Interstitial ordering on the honeycomb lattice, with a hard core, V₄, V₅, V₆ and V₇

The infinite honeycomb lattice consists of the integer points (x, y) with x − y not divisible by 3, with metric R² = x² + xy + y². Each site has an occupation n = 0 or 1, and H = Σ V nᵢnⱼ, counting each pair once, with couplings labelled by symmetry class. No two particles may form a pair of class 1, 2 or 3. The particles model guest atoms in one gallery of prismatic sites, ignoring any lower symmetry of the host.

class | R² | example | pairs per site
1 | 1 | (1,0) to (0,1) | 3/2
2 | 3 | (2,0) to (0,1) | 3
3 | 4 | (−1,0) to (1,0) | 3/2
4 | 7 | (−2,0) to (0,1) | 3
5 | 9 | (−2,0) to (1,0) | 3
6 | 12 | (−2,0) to (0,2) | 3
7 | 13 | (4,0) to (0,1) | 3

Bound the least energy per site E₀ at each filling θ from 0 to close packing, for (V₄, V₅, V₆, V₇) = (8, −2, −6, 1), (−3, −1, 1, 1), (3, 3, 1, 1), (10, 6, 7, 4) and (3, 3, 2, 3).

With spatial averages θ = ⟨n⟩ and P = ⟨nᵢnⱼ⟩, the energy per site is E = 3V₄P₄ + 3V₅P₅ + 3V₆P₆ + 3V₇P₇. An inequality that holds in every state of a small cluster can be averaged over all the cluster's symmetry images. That makes it a linear constraint on these moments in any configuration, periodic or not. Below, a, b, c, … are the values on a cluster's sites, in order, and brackets give the classes of their pairs. Coexisting domains of two structures attain the chord between their points (θ, E). Kanamori's method proves a chord to be E₀ by writing E minus the chord as a sum of nonnegative terms.

For (8, −2, −6, 1), E = 24P₄ − 6P₅ − 18P₆ + 3P₇. A search of periodic cells suggests these structures, with moments (θ, P₄, P₅, P₆, P₇):
I: the empty lattice; (0, 0, 0, 0, 0); E = 0
II: particles only at (1,0), with periods (2,2), (−2,4) (8-site 2×2 cell); (1/8, 0, 0, 1/8, 0); E = −9/4
III: particles only at (0,1), with periods (3,0), (0,3) (6-site √3×√3 cell); (1/6, 0, 1/6, 0, 0); E = −1

On the right triangle a (1,0), b (4,0), c (0,2) [ac excluded; ab in class 5; bc in 6], the integer N = a−b+c has ⟨N⟩ = θ and ⟨N²⟩ = 3θ − 2P₅ − 2P₆, so N(N−1) ≥ 0 gives L₁ = θ − P₅ − P₆ ≥ 0.
Chord I–II is exact, as E + 18θ = 18L₁ + 24P₄ + 12P₅ + 3P₇ ≥ 0.
On the 8-site cluster a (0,−1), b (1,−1), c (−1,0), d (1,0), e (2,0), f (−1,1), g (0,1), k (0,2), add these lines, whose means follow the arrows:
  −(a + b + c + d + e + f + g + k) → −8θ
  ae + bk + ck + ef → 4P₄
  ak + ce → 2P₅
Over 15 allowed states the least sum is −1, so L₂ = 1 − 8θ + 4P₄ + 2P₅ ≥ 0.
Chord II–III is exact, as E − (30θ − 6) = 18L₁ + 6L₂ + 3P₇ ≥ 0.
On a (1,0), b (0,1), c (3,1), d (0,2) [ab, ad, bd excluded; ac, cd in 4; bc in 5], N = a+b−c+d has ⟨N⟩ = 2θ and ⟨N²⟩ = 4θ − 4P₄ − 2P₅, so N(N−1) ≥ 0 gives L₃ = θ − 2P₄ − P₅ ≥ 0.
Also 1/6 − θ = (1/6)L₂ + (1/3)L₃, so III is close-packed.

So at chemical potential μ the ground state has θ = 1/8 for −18 < μ < 30. A linear program at fixed θ also bounds E₀, starting from the range that the one-site moment leaves each term alone (Fréchet's inequalities). The table gives its bound at the θ of II and III as larger clusters are admitted, and the worst gap there, relative to |E| = 9/4 of II.

θ | 1/8 | 1/6 | gap
each term alone (Fréchet) | −3 | −4 | 133%
plus L on ≤ 3 sites | −9/4 | −3 | 89%
plus L on ≤ 4 sites | −9/4 | −3 | 89%
plus L on ≤ 8 sites | −9/4 | −1 | 0

For (−3, −1, 1, 1), E = −9P₄ − 3P₅ + 3P₆ + 3P₇. The candidates are:
I: θ = 0, E = 0
IV: particles only where x − 2y ≡ 0 mod 7 (14-site √7×√7 cell); (1/7, 1/14, 0, 0, 0); E = −9/14
III: θ = 1/6, E = −1/2

Chord I–IV is exact, as E + (9/2)θ = (9/2)L₃ + (3/2)P₅ + 3P₆ + 3P₇ ≥ 0.
On a (0,−1), b (1,−1), c (−1,0), d (1,0), e (2,0), f (−1,1), g (0,1), k (2,1), l (0,2), m (1,2), add:
  −(a + b + c + d + e + f + g + k + l + m) → −10θ
  ae + bk + bl + cl + ef + fm → 6P₄
  al + bm + ce + fk → 4P₅
  ak + cm → 2P₆
  am + ck → 2P₇
Over 25 allowed states the least sum is −1, so L₄ = 1 − 10θ + 6P₄ + 4P₅ + 2P₆ + 2P₇ ≥ 0.
Chord IV–III is exact, as E − (6θ − 3/2) = 9L₃ + (3/2)L₄ ≥ 0.
So θ = 1/7 for −9/2 < μ < 6. At θ = 1/7 the linear program's bound, with Fréchet's inequalities always kept, drops from −9/14 to −12/7 without L₃. No other single L matters there.

For (3, 3, 1, 1), E = 9P₄ + 9P₅ + 3P₆ + 3P₇. The candidates are:
I: θ = 0, E = 0
V: particles only at (−1,−3), (4,−3), (0,1), (4,2), with periods (9,0), (0,9) (54-site 3√3×3√3 cell); (2/27, 0, 0, 0, 0); E = 0
VI: particles only where 4x − y ≡ 1, 17 mod 36 (24-site cell); (1/12, 0, 0, 0, 1/72); E = 1/24
VII: particles only where 7x − y ≡ 1, 5 mod 30 (20-site cell); (1/10, 0, 0, 1/30, 1/60); E = 3/20
II: θ = 1/8, E = 3/8
VIII: particles only where 4x − y ≡ 1, 8 mod 18 (12-site cell); (1/6, 1/12, 0, 1/18, 1/36); E = 1

Chord I–V is exact, as E = 9P₄ + 9P₅ + 3P₆ + 3P₇ ≥ 0.
On a (2,−2), b (3,−2), c (0,−1), d (1,−1), e (3,−1), f (4,−1), g (−1,0), k (1,0), l (2,0), m (4,0), o (−1,1), p (0,1), r (2,1), s (3,1), t (−2,2), u (0,2), v (1,2), w (3,2), β (−1,3), γ (1,3), add:
  −(o + s) − 3(c + f + g + m) − 4(a + b + d + e + k + l + p + r + u + v) → −54θ
  4(af + ap + bc + br + cl + dr + du + ep + ev + fk) + 3(ag + bm + ct + fw + gu + mv) + 2(ks + kt + lo + lw) + ov + su → 68P₄
  4(ar + bp + dv + eu) + 3(ce + cu + df + fv + gl + km) + 2(ao + bs + dt + ew) + gβ + mγ + or + ps → 46P₅
  4(au + bv) + 3(am + bg + cr + fp + gv + mu) + 2(ds + eo) + dβ + eγ − (oγ + sβ) → 30P₆
  4(as + av + bo + bu) + 3(cv + dm + eg + fu + gr + mp) + cβ + fγ → 36P₇
  2cf − 2os → 0, in a further class 8, with R² = 16
  2(aw + bt + cm + fg) − (cγ + fβ) − 3(ow + st) → 0, in a further class 10, with R² = 21
  2gm − 2tw → 0, in a further class 11, with R² = 25
Over 426 allowed states the least sum is −4, so L₅ = 2 − 27θ + 34P₄ + 23P₅ + 15P₆ + 18P₇ ≥ 0.
Chord V–VI is exact, as E − ((9/2)θ − 1/3) = (1/6)L₅ + (10/3)P₄ + (31/6)P₅ + (1/2)P₆ ≥ 0.
On a (2,−2), b (3,−2), c (0,−1), d (1,−1), e (3,−1), f (−1,0), g (1,0), k (2,0), l (−1,1), m (0,1), o (2,1), p (0,2), r (1,2), add:
  −(a + b + c + d + e + f + g + k + l + m + o + p + r) → −13θ
  af + am + bc + bo + ck + do + dp + em + er + fp + kl + lr → 12P₄
  al + ao + bm + ce + cp + dr + ep + fk + lo → 9P₅
  ap + bf + br + co + el + fr → 6P₆
  ar + bl + bp + cr + ef + fo → 6P₇
Over 65 allowed states the least sum is −1, so L₆ = 1 − 13θ + 12P₄ + 9P₅ + 6P₆ + 6P₇ ≥ 0.
Chord VI–VII is exact, as E − ((13/2)θ − 1/2) = (1/2)L₆ + 3P₄ + (9/2)P₅ ≥ 0.
On a (2,−2), b (0,−1), c (1,−1), d (3,−1), e (−1,0), f (1,0), g (2,0), k (−1,1), l (0,1), m (2,1), o (0,2), p (1,2), add:
  −(a + b + c + d + e + f + g + k + l + m + o + p) → −12θ
  ae + al + bg + cm + co + dl + dp + eo + gk + kp → 10P₄
  ak + am + bd + bo + cp + do + eg + km → 8P₅
  ao + bm + dk + ep → 4P₆
  ap + bp + de + em → 4P₇
Over 49 allowed states the least sum is −1, so L₇ = 1 − 12θ + 10P₄ + 8P₅ + 4P₆ + 4P₇ ≥ 0.
Chord VII–II is exact, as E − (9θ − 3/4) = (3/4)L₇ + (3/2)P₄ + 3P₅ ≥ 0.
Chord II–VIII is exact, as E − (15θ − 3/2) = (3/2)L₄ + 3P₅ ≥ 0.
So θ = 2/27 for 0 < μ < 9/2, θ = 1/12 for 9/2 < μ < 13/2, θ = 1/10 for 13/2 < μ < 9 and θ = 1/8 for 9 < μ < 15. At θ = 1/6 the linear program's bound drops from 1 to 7/8 without L₄. No other single L matters there.

For (10, 6, 7, 4), E = 30P₄ + 18P₅ + 21P₆ + 12P₇. The candidates are:
I: θ = 0, E = 0
V: θ = 2/27, E = 0
VI: θ = 1/12, E = 1/6
IX: particles only where 7x − y ≡ 1, 5 mod 24 (16-site cell); (1/8, 0, 1/24, 0, 1/24); E = 5/4
III: θ = 1/6, E = 3

Chord I–V is exact, as E = 30P₄ + 18P₅ + 21P₆ + 12P₇ ≥ 0.
Chord V–VI is exact, as E − (18θ − 4/3) = (2/3)L₅ + (22/3)P₄ + (8/3)P₅ + 11P₆ ≥ 0.
Chord VI–IX is exact, as E − (26θ − 2) = 2L₆ + 6P₄ + 9P₆ ≥ 0.
On a (0,−1), b (1,−1), c (−1,0), d (1,0), e (2,0), f (−1,1), g (0,1), k (2,1), l (−2,2), m (0,2), o (−2,3), add:
  −(a + b + c + d + e + f + g + k + l + m + o) → −11θ
  ae + al + bk + bm + cm + co + dl + ef → 8P₄
  am + bl + ce + do + fk → 5P₅
  ak + ao + el + ko → 4P₆
  bo + ck + eo + kl → 4P₇
Over 41 allowed states the least sum is −1, so L₈ = 1 − 11θ + 8P₄ + 5P₅ + 4P₆ + 4P₇ ≥ 0.
Chord IX–III is exact, as E − (42θ − 4) = 2L₄ + 2L₈ + 2P₄ + 9P₆ ≥ 0.
So θ = 2/27 for 0 < μ < 18, θ = 1/12 for 18 < μ < 26 and θ = 1/8 for 26 < μ < 42.

For (3, 3, 2, 3), E = 9P₄ + 9P₅ + 6P₆ + 9P₇. The candidates are:
I: θ = 0, E = 0
V: θ = 2/27, E = 0
X: particles only where 4x − y ≡ 1, 14 mod 33 (22-site cell); (1/11, 1/66, 0, 0, 0); E = 3/22
IV: θ = 1/7, E = 9/14
XI: particles only where 7x − y ≡ 1, 11, 23, 28, 41, 46 mod 57 (38-site √19×√19 cell); (3/19, 3/38, 0, 1/19, 0); E = 39/38
VIII: θ = 1/6, E = 4/3

Chord I–V is exact, as E = 9P₄ + 9P₅ + 6P₆ + 9P₇ ≥ 0.
On a cluster of 24 sites, optimized weights (not listed), checked on all 1,215 allowed states, give L₉ = 2 − 27θ + 30P₄ + 21P₅ + 15P₆ + 24P₇ ≥ 0.
Chord V–X is exact, as E − ((81/10)θ − 3/5) = (3/10)L₉ + (27/10)P₅ + (3/2)P₆ + (9/5)P₇ ≥ 0.
Chord X–IV is exact, as E − ((39/4)θ − 3/4) = (3/4)L₆ + (9/4)P₅ + (3/2)P₆ + (9/2)P₇ ≥ 0.
Chord IV–XI is exact, as E − ((51/2)θ − 3) = (9/2)L₃ + 3L₄ + (3/2)P₅ + 3P₇ ≥ 0.
On a (2,−3), b (0,−2), c (2,−2), d (0,−1), e (1,−1), f (3,−1), g (4,−1), k (1,0), l (2,0), m (−1,1), o (0,1), p (2,1), r (3,1), s (−2,2), t (0,2), u (−1,3), add:
  2k + a + b + g + r + s + u → 8θ
  −(af + ak + bk + bm + cg + ds + gk + kr + ks + ku + pu + rt) → −12P₄
  −(al + bo + eg + es + lu + or) → −6P₅
  −2(ag + bs + ru) → −6P₆
Over 182 allowed states the least sum is 0, so L₁₀ = 4θ − 6P₄ − 3P₅ − 3P₆ ≥ 0.
Chord XI–VIII is exact, as E − (35θ − 9/2) = 6L₃ + (9/2)L₄ + L₁₀ ≥ 0.
So θ = 2/27 for 0 < μ < 81/10, θ = 1/11 for 81/10 < μ < 39/4, θ = 1/7 for 39/4 < μ < 51/2 and θ = 3/19 for 51/2 < μ < 35. At θ = 1/6 the linear program's bound drops from 4/3 to 1 without L₃, 1 without L₄ and 5/4 without L₁₀. No other single L matters there.

The searches whose results were kept took 1 s, with candidate clusters and inequalities already listed.